Frustrating spins 1 on an 8-site fragment of the triangular lattice

All 8 sites have spin s = 1. H = Σ J Sᵢ·Sⱼ over 12 bonds:
J = 3 on 5–6, 6–8
J = 1 on 1–2, 1–4, 3–4, 3–6, 4–7, 6–7
J = x on 1–3, 2–4, 3–7, 5–8
As x rises from 0, bound the first point x* at which the ground state's total spin changes.

Bounds are rounded outwards (lower ones down, upper ones up), and the intercepts and slopes of the states' lines are rounded up. Percentages come from the printed bounds.

Write H = A + xB. For x ≤ 0, Lieb–Mattis applies to the sublattices {1,3,5,7,8} and {2,4,6}, of spins 5×1 = 5 and 3×1 = 3, so S = 2. Let E be the lowest energy with S = 2, and F that of the other 8 sectors. Certified diagonalization (<0.1 s) gives, at x = 0:
S | multiplets | energy ≥ | slope ⟨B⟩ ≤
0 | 91 | −13.442 | 3.853
1 | 232 | −14.569 | 3.737
2 | 280 | −15.950 | 3.656
3 | 238 | −15.263 | 3.106
4 | 154 | −13.684 | 2.910
5 | 76 | −10.644 | 3.497
The 3 sectors left out have energy ≥ −6.547.

Split B into solvable pieces, with S(…) summing spins:
  S₃·S(1,7) ≥ −1×(2 + 1) = −3
  S₂·S₄ ≥ −1×(1 + 1) = −2
  S₅·S₈ ≥ −1×(1 + 1) = −2
So B ≥ −3 − 2 − 2 = −7. By Weyl, F ≥ −15.263 − 7x while E's state at x = 0 gives E ≤ −15.949 + 3.656x, so x* ≥ 0.686/10.656 ≥ 0.0643.

E and F are concave, so they lie above their chords and below their states' lines ⟨A⟩ + x⟨B⟩. The spin holds while one of E's lines is under F's chords, and has changed once one of F's lines is under E's chords. A coarse scan first finds the spin changed at x = 2, so start there.
x = 2: E ≥ −17.523 with line −10.152 − 3.685x, and F ≥ −18.401 (S = 1) with line −6.948 − 5.725x.
  −15.949 + 3.656x minus F's chord is −0.686 at 0 and 9.764 at 2, so x* ≥ 2×0.686/10.45 ≥ 0.13.
  −6.948 − 5.725x minus E's chord is 9.002 at 0 and −0.875 at 2, so x* ≤ 2×9.002/9.877 ≤ 1.83.
x = 1: E ≥ −14.605 with line −13.048 − 1.555x, and F ≥ −14.369 (S = 1) with line −11.78 − 2.588x.
  −15.949 + 3.656x minus F's chord is −0.686 at 0 and 2.076 at 1, so x* ≥ 1×0.686/2.762 ≥ 0.24.
  −6.948 − 5.725x minus E's chord is 1.932 at 1 and −0.875 at 2, so x* ≤ 1 + 1×1.932/2.807 ≤ 1.69.
x = 0.5: E ≥ −14.437 with line −15.215 + 1.559x, and F ≥ −13.965 (S = 3) with line −14.912 + 1.898x.
  [0, 0.5] is safe: at worst, where two of E's lines meet at 0.734/2.097, −14.669 < −14.355.
  [0.5, 1] is safe: at worst, where two of E's lines meet at 2.167/3.114, −14.130 < −14.124.
  −13.048 − 1.555x minus F's chord is −0.234 at 1 and 2.243 at 2, so x* ≥ 1 + 1×0.234/2.477 ≥ 1.09.
x = 1.5: E ≥ −15.797 with line −11.16 − 3.09x, and F ≥ −15.782 (S = 1) with line −11.334 − 2.965x.
  −13.048 − 1.555x minus F's chord is −0.234 at 1 and 0.4015 at 1.5, so x* ≥ 1 + 0.5×0.234/0.6355 ≥ 1.18.
  −6.948 − 5.725x minus E's chord is 0.2615 at 1.5 and −0.875 at 2, so x* ≤ 1.5 + 0.5×0.2615/1.1365 ≤ 1.62.
x = 1.3: E ≥ −15.2276 with line −11.8858 − 2.5705x, and F ≥ −15.1978 (S = 1) with line −11.4608 − 2.8745x.
  [1, 1.3] is safe: at worst, at 1.3, −15.227 < −15.198.
  −11.8858 − 2.5705x minus F's chord is −0.02965 at 1.3 and 0.04045 at 1.5, so x* ≥ 1.3 + 0.2×0.02965/0.0701 ≥ 1.38.
x = 1.45: E ≥ −15.645 with line −11.3262 − 2.9784x, and F ≥ −15.6343 (S = 1) with line −11.3665 − 2.9431x.
  [1.3, 1.45] is safe: at worst, where two of E's lines meet at 0.5596/0.4079, −15.412 < −15.408.
  [1.45, 1.5] is safe: at worst, at 1.45, −15.644 < −15.635.
  −11.16 − 3.09x minus F's chord is −0.013 at 1.5 and 1.061 at 2, so x* ≥ 1.5 + 0.5×0.013/1.074 ≥ 1.50.
x = 1.7: E ≥ −16.4513 with line −10.6285 − 3.4251x, and F ≥ −16.729 (S = 0) with line −8.3444 − 4.932x.
  −11.16 − 3.09x minus F's chord is −0.013 at 1.5 and 0.316 at 1.7, so x* ≥ 1.5 + 0.2×0.013/0.329 ≥ 1.507.
  −8.3444 − 4.932x minus E's chord is 0.0546 at 1.5 and −0.2775 at 1.7, so x* ≤ 1.5 + 0.2×0.0546/0.3321 ≤ 1.533.

So 1.507 ≤ x* ≤ 1.533. The width is 1.7% of the lower end, and Weyl's bound reached 4.3% of that end. To first order in x, S = 3 would cross at (−15.263 + 15.95)/(3.656 − 3.106) ≈ 1.25. Classical spins start to cant near 0.340. Further diagonalization finds a ground state with S = 0 at x = 1.54; S = 1 at x = 2, 3 and 5; S = 0 at x = 10.